Twelve s and d bosons between the U(5) and O(6) limits: the lowest L = 2 level

In the interacting boson model of a nucleus, twelve bosons occupy one s and five d states. With n_d the number of d bosons, d̃_m = (−1)^m d_(−m) and T_k = [d† × d̃] coupled to rank k,
H = 9 n_d − Q·Q, Q = d†s + s†d̃,
in units of the quadrupole strength. Bound E, the lowest energy with angular momentum L = 2.

After allowing for any numerical error, bounds are rounded outwards (lower ones down, upper ones up), and gaps come from the printed numbers. In the pair matrices, diagonal elements are rounded down, and the others away from zero.

Q is a generator of O(6), and Q·Q = σ(σ + 4) − τ(τ + 3) in the labels of O(6) and O(5). So at L = 2, H = f − σ(σ + 4), with f = 9 n_d + τ(τ + 3), and E is at least the sum of the parts' minima. This L allows τ = 1, 2, 4, 5, 7, … with n_d = τ, τ + 2, …, and f is least at n_d = 1, τ = 1. With σ ≤ 12, E ≥ 13 − 192 ≥ −179.00. The two parts both conserve τ, and together are tridiagonal in n_d, since σ(σ + 4) = 12·16 − P†P with P = d̃·d̃ − s². At τ = 1 the diagonal is (−69, −75, −65, −39, 3, 61) and the off-diagonal −(√1540, √2592, √2772, √2080, √900), with no eigenvalue below −145.91. Next, τ = 2 has none below −137.39, τ = 4 none below −112.01 and τ = 5 none below −95.21, nor do the remaining τ. So E ≥ −145.91, which is sharp up to rounding, as these matrices are all of H.

H is also a sum over 66 pairs, once one-body terms are shared among 11 partners. On the pair states (s², d²) of spin 0, (sd, d²) of spin 2 and d² of spin 4, the pair Hamiltonian, rounded so that its lowest eigenvalues can only fall, is [−0.9091, −4.4722; −4.4722, 1.4545], [−1.7273, 0; 0, 1.4545] and 1.4545, with lowest eigenvalues ≥ −4.3531, −1.7273 and 1.4545. So E ≥ 66·(−4.3531) ≥ −287.31. Fixing ⟨L·L⟩ = 6 gives −192.83. That optimum is no state, since its unrounded moments give ⟨|d†s − s†d̃|²⟩ ≈ −139 and ⟨T₃·T₃⟩ ≈ −19.

Squares of one-body operators can't be negative, so they can be subtracted from H first, as can any multiple of L·L − 6, which vanishes in this sector. The best choice, rounded, is O₁†·O₁ + 2.75 T₃·T₃ + 0.275 (L·L − 6), with O₁ = −0.14 d†s + 0.21 s†d̃. The pair matrices become [−0.902, −4.3407; −4.3407, 11.4715], [−2.2789, 0; 0, −2.2785] and −2.2785, with lowest eigenvalues ≥ −2.2729, −2.2789 and −2.2785. So E ≥ 66·(−2.2789) ≥ −150.41. Unrounded, the bound is −150.20. Reoptimized, it falls to −153.09 without the squares of rank 2 and −162.43 without T₃·T₃, while any other one kind can be left out to these digits.

The lowest L = 2 states of the three symmetry limits, and diagonalization (339 states), give upper bounds. The relaxations' moments are uncertified.
source | bound on E | ⟨n_d⟩ | ⟨n_d²⟩ | ⟨Q·Q⟩
U(5) vibrator | ≤ −68.99 | 1.00 | 1.00 | 78.00
O(6) γ-soft rotor | ≤ −140.92 | 5.23 | 30.62 | 188.00
SU(3) rotor | ≤ −88.81 | 7.70 | 62.08 | 158.07
diagonalization | ≤ −145.90 | 4.14 | 20.18 | 183.12
with squares (30 ms) | ≥ −150.20 | 3.91 | 20.97 | 185.40
pairs and L·L (20 ms) | ≥ −192.83 | 3.89 | 46.71 | 227.85
So −145.91 ≤ E ≤ −145.90, with the lower bound from the tridiagonal matrices. Relative to the quadrupole energy 183.12, the gaps are 18% for the separate Casimirs, 26% for pairs with ⟨L·L⟩ fixed and 2.3% with squares. Those last two fix only the mean of L·L, and mixing 1/100 of the true L = 24 level into the L = 0 one meets that at the energy (1/100)·96.00 + (99/100)·(−151.60) ≈ −149.12, which no positivity condition could exclude.

Two lower bounds and the upper bound, for even L up to 8:
L | tridiagonal | with squares | E ≤
0 | −151.61 | −151.85 | −151.60
2 | −145.91 | −150.20 | −145.90
4 | −137.39 | −146.35 | −137.38
6 | −126.08 | −140.30 | −126.07
8 | −112.01 | −132.05 | −112.00
E(2) − E(0) lies between 5.69 and 5.71, and the ratio [E(4) − E(0)]/[E(2) − E(0)] between 2.49 and 2.50, which excludes a harmonic vibrator's 2 and a rigid rotor's 10/3.